Sharing the field among bonds: the XYZ model in a field on a graph of six sites and seven bonds

Each site has a spin ½ with Pauli matrices X, Y, Z, and a string is a product of these. Enclose the lowest eigenvalue E₀ of
  (a) H = −3X₁X₂ − Y₁Y₂ − Z₁Z₂ + 3X₁X₃ + Y₁Y₃ + Z₁Z₃ + 3X₂X₄ + Y₂Y₄ + Z₂Z₄ − 3X₂X₅ + Y₂Y₅ − Z₂Z₅ − 3X₃X₄ − Y₃Y₄ − Z₃Z₄ − 3X₃X₅ + Y₃Y₅ − Z₃Z₅ + 3X₅X₆ + 2Z₅Z₆ − 8Z₁ − 4Z₂ − 4Z₃ − 8Z₄ − 4Z₅ − 8Z₆
  (b) H = −10X₁X₂ − 5Y₁Y₂ − Z₁Z₂ − 10X₁X₃ − 5Y₁Y₃ − Z₁Z₃ − 10X₂X₄ − 5Y₂Y₄ − Z₂Z₄ − 10X₂X₅ − 5Y₂Y₅ − Z₂Z₅ − 10X₃X₄ − 5Y₃Y₄ − Z₃Z₄ − 10X₃X₅ − 5Y₃Y₅ − Z₃Z₅ − 10X₅X₆ − 5Y₅Y₆ − Z₅Z₆ − 12Z₁ − 18Z₂ − 18Z₃ − 12Z₄ − 18Z₅ − 6Z₆
  (c) H = −2X₁X₂ − Y₁Y₂ + Z₁Z₂ − 4X₁X₃ − Y₁Y₃ + Z₁Z₃ − 2X₂X₄ − Y₂Y₄ + Z₂Z₄ − 4X₂X₅ − Y₂Y₅ − 4X₃X₄ − Y₃Y₄ + Z₃Z₄ − 5X₃X₅ − Y₃Y₅ − 5X₅X₆ − Y₅Y₆ + Z₅Z₆ − 8Z₁ − 6Z₂ − 2Z₃ − 8Z₄ − 2Z₅ − 6Z₆

Bounds are rounded outwards (lower ones down, upper ones up). Percentages come from the rounded numbers as printed.

(a) Giving each term its own lowest eigenvalue, E₀ ≥ −71. On one bond, ZZ = q = ±1 is conserved, so YY = −qXX and the second Z is q times the first. That leaves two anticommuting strings, so xXX + yYY + zZZ with fields −b and −b′ has the lowest level qz − √((x − qy)² + (b + qb′)²), listed below for q = 1 and then −1. Each site's field may be divided among its bonds so as to raise the total. Split H into the left sides of
  −3X₁X₂ − Y₁Y₂ − Z₁Z₂ − (7/2)Z₁ + (1/2)Z₂ ≥ min(−1 − √(2² + 3²), 1 − √(4² + 4²)) = 1 − 4√2
  3X₁X₃ + Y₁Y₃ + Z₁Z₃ − (9/2)Z₁ − 2Z₃ ≥ min(1 − √(2² + (13/2)²), −1 − √(4² + (5/2)²)) = 1 − √185/2
  3X₂X₄ + Y₂Y₄ + Z₂Z₄ − (5/2)Z₂ − (7/2)Z₄ ≥ min(1 − √(2² + 6²), −1 − √(4² + 1²)) = 1 − 2√10
  −3X₂X₅ + Y₂Y₅ − Z₂Z₅ − 2Z₂ − Z₅ ≥ min(−1 − √(4² + 3²), 1 − √(2² + 1²)) = −6
  −3X₃X₄ − Y₃Y₄ − Z₃Z₄ + (1/2)Z₃ − (9/2)Z₄ ≥ min(−1 − √(2² + 4²), 1 − √(4² + 5²)) = −1 − 2√5
  −3X₃X₅ + Y₃Y₅ − Z₃Z₅ − (5/2)Z₃ − (1/2)Z₅ ≥ min(−1 − √(4² + 3²), 1 − √(2² + 2²)) = −6
  3X₅X₆ + 2Z₅Z₆ − (5/2)Z₅ − 8Z₆ ≥ min(2 − √(3² + (21/2)²), −2 − √(3² + (11/2)²)) = 2 − 3√53/2
So E₀ ≥ −8 − 4√2 − 2√5 − 2√10 − 3√53/2 − √185/2 ≥ −42.1745.

For an upper bound, start from the state with Z₁ = Z₂ = Z₃ = Z₄ = Z₅ = Z₆ = 1. With c = cos θ and s = sin θ, U = exp(iθG/2) has U†PU = cP + i·sPG if P anticommutes with G. Apply U in turn for
  G = Y₂X₅, c₁ = 15/17, s₁ = −8/17
  G = Y₃X₅, c₂ = 15/17, s₂ = −8/17
Only products of the fixed strings have nonzero means in the starting state, so ⟨X₁X₂⟩ = ⟨Y₁Y₂⟩ = ⟨X₁X₃⟩ = ⟨Y₁Y₃⟩ = ⟨X₂X₄⟩ = ⟨Y₂Y₄⟩ = ⟨X₃X₄⟩ = ⟨Y₃Y₄⟩ = ⟨X₅X₆⟩ = 0, ⟨Z₁Z₂⟩ = ⟨Z₂Z₄⟩ = ⟨Z₃Z₅⟩ = ⟨Z₂⟩ = c₁ = 15/17, ⟨Z₁Z₃⟩ = ⟨Z₂Z₅⟩ = ⟨Z₃Z₄⟩ = ⟨Z₃⟩ = c₂ = 15/17, ⟨X₂X₅⟩ = −s₁ = 8/17, ⟨Y₂Y₅⟩ = s₁c₂ = −120/289, ⟨X₃X₅⟩ = −s₂ = 8/17, ⟨Y₃Y₅⟩ = c₁s₂ = −120/289, ⟨Z₅Z₆⟩ = ⟨Z₅⟩ = c₁c₂ = 225/289, ⟨Z₁⟩ = ⟨Z₄⟩ = ⟨Z₆⟩ = 1. This gives ⟨H⟩ = −15/17 + 15/17 + 15/17 − 3·(8/17) − 120/289 − 15/17 − 15/17 − 3·(8/17) − 120/289 − 15/17 + 2·(225/289) − 8 − 4·(15/17) − 4·(15/17) − 8 − 4·(225/289) − 8 ≤ −38.0346.

Hence −42.1745 ≤ E₀ ≤ −38.0346, a gap of 11% of the trial energy's depth below the spectrum's mean (at 0). Numerically (uncertified) E₀ ≈ −38.8859, so the lower bound has 79% of the slack.

(b) Term by term, E₀ ≥ −196. Split H into the left sides of
  −10X₁X₂ − 5Y₁Y₂ − Z₁Z₂ − 6Z₁ − 6Z₂ ≥ min(−1 − √(5² + 12²), 1 − √(15² + 0²)) = −14
  −10X₁X₃ − 5Y₁Y₃ − Z₁Z₃ − 6Z₁ − 6Z₃ ≥ −14
  −10X₂X₄ − 5Y₂Y₄ − Z₂Z₄ − 6Z₂ − 6Z₄ ≥ −14
  −10X₂X₅ − 5Y₂Y₅ − Z₂Z₅ − 6Z₂ − 6Z₅ ≥ −14
  −10X₃X₄ − 5Y₃Y₄ − Z₃Z₄ − 6Z₃ − 6Z₄ ≥ −14
  −10X₃X₅ − 5Y₃Y₅ − Z₃Z₅ − 6Z₃ − 6Z₅ ≥ −14
  −10X₅X₆ − 5Y₅Y₆ − Z₅Z₆ − 6Z₅ − 6Z₆ ≥ −14
So E₀ ≥ −98.

Both values of q tie on every bond, as these fields are tuned to make a product state exact. With ⟨Z⟩ = 2/3 and ⟨X⟩ = √5/3 on every site, ⟨H⟩ = −70·(5/9) − 7·(4/9) − 84·(2/3) = −98. The bounds meet, so E₀ = −98.

(c) Term by term, E₀ ≥ −70. Split H into the left sides of
  −2X₁X₂ − Y₁Y₂ + Z₁Z₂ − (5/2)Z₁ − (5/2)Z₂ ≥ min(1 − √(1² + 5²), −1 − √(3² + 0²)) = 1 − √26
  −4X₁X₃ − Y₁Y₃ + Z₁Z₃ − (11/2)Z₁ − 2Z₃ ≥ min(1 − √(3² + (15/2)²), −1 − √(5² + (7/2)²)) = −1 − √149/2
  −2X₂X₄ − Y₂Y₄ + Z₂Z₄ − 2Z₂ − 3Z₄ ≥ min(1 − √(1² + 5²), −1 − √(3² + 1²)) = −1 − √10
  −4X₂X₅ − Y₂Y₅ − (3/2)Z₂ − (3/2)Z₅ ≥ min(−√(3² + 3²), −√(5² + 0²)) = −5
  −4X₃X₄ − Y₃Y₄ + Z₃Z₄ − Z₃ − 5Z₄ ≥ min(1 − √(3² + 6²), −1 − √(5² + 4²)) = −1 − √41
  −5X₃X₅ − Y₃Y₅ + Z₃ + (3/2)Z₅ ≥ min(−√(4² + (5/2)²), −√(6² + (1/2)²)) = −√145/2
  −5X₅X₆ − Y₅Y₆ + Z₅Z₆ − 2Z₅ − 6Z₆ ≥ min(1 − √(4² + 8²), −1 − √(6² + 4²)) = −1 − 2√13
So E₀ ≥ −41.9996.

For an upper bound, take these blocks side by side (unnormalized, with Z = 1 on ↑):
  3|↑↑⟩ − 3|↑↓⟩ − |↓↑⟩ + |↓↓⟩ on sites 1 and 3, with ⟨X₁⟩ = −3/5, ⟨Y₁⟩ = ⟨Y₃⟩ = ⟨Z₃⟩ = ⟨Y₁Y₃⟩ = ⟨Z₁Z₃⟩ = 0, ⟨Z₁⟩ = 4/5, ⟨X₃⟩ = −1, ⟨X₁X₃⟩ = 3/5
  6|↑↑⟩ − 2|↑↓⟩ − 3|↓↑⟩ + |↓↓⟩ on sites 2 and 4, with ⟨X₂⟩ = −4/5, ⟨Y₂⟩ = ⟨Y₄⟩ = ⟨Y₂Y₄⟩ = 0, ⟨Z₂⟩ = 3/5, ⟨X₄⟩ = −3/5, ⟨Z₄⟩ = 4/5, ⟨X₂X₄⟩ = ⟨Z₂Z₄⟩ = 12/25
  4|↑↑⟩ − 2|↑↓⟩ − 4|↓↑⟩ + |↓↓⟩ on sites 5 and 6, with ⟨X₅⟩ = −36/37, ⟨Y₅⟩ = 0, ⟨Z₅⟩ = 3/37, ⟨Z₆⟩ = 27/37, ⟨X₅X₆⟩ = 24/37, ⟨Y₅Y₆⟩ = 8/37, ⟨Z₅Z₆⟩ = −3/37
A term's mean is the product of its parts' means in the blocks. This gives ⟨H⟩ = −2·(−3/5)·(−4/5) + (4/5)·(3/5) − 4·(3/5) − 2·(12/25) + 12/25 − 4·(−4/5)·(−36/37) − 4·(−1)·(−3/5) − 5·(−1)·(−36/37) − 5·(24/37) − 8/37 − 3/37 − 8·(4/5) − 6·(3/5) − 8·(4/5) − 2·(3/37) − 6·(27/37) ≤ −38.2194.

Hence −41.9996 ≤ E₀ ≤ −38.2194, a gap of 9.9% of the trial energy's depth below the spectrum's mean (at 0). Numerically E₀ ≈ −38.7558, so the lower bound has 86% of the slack.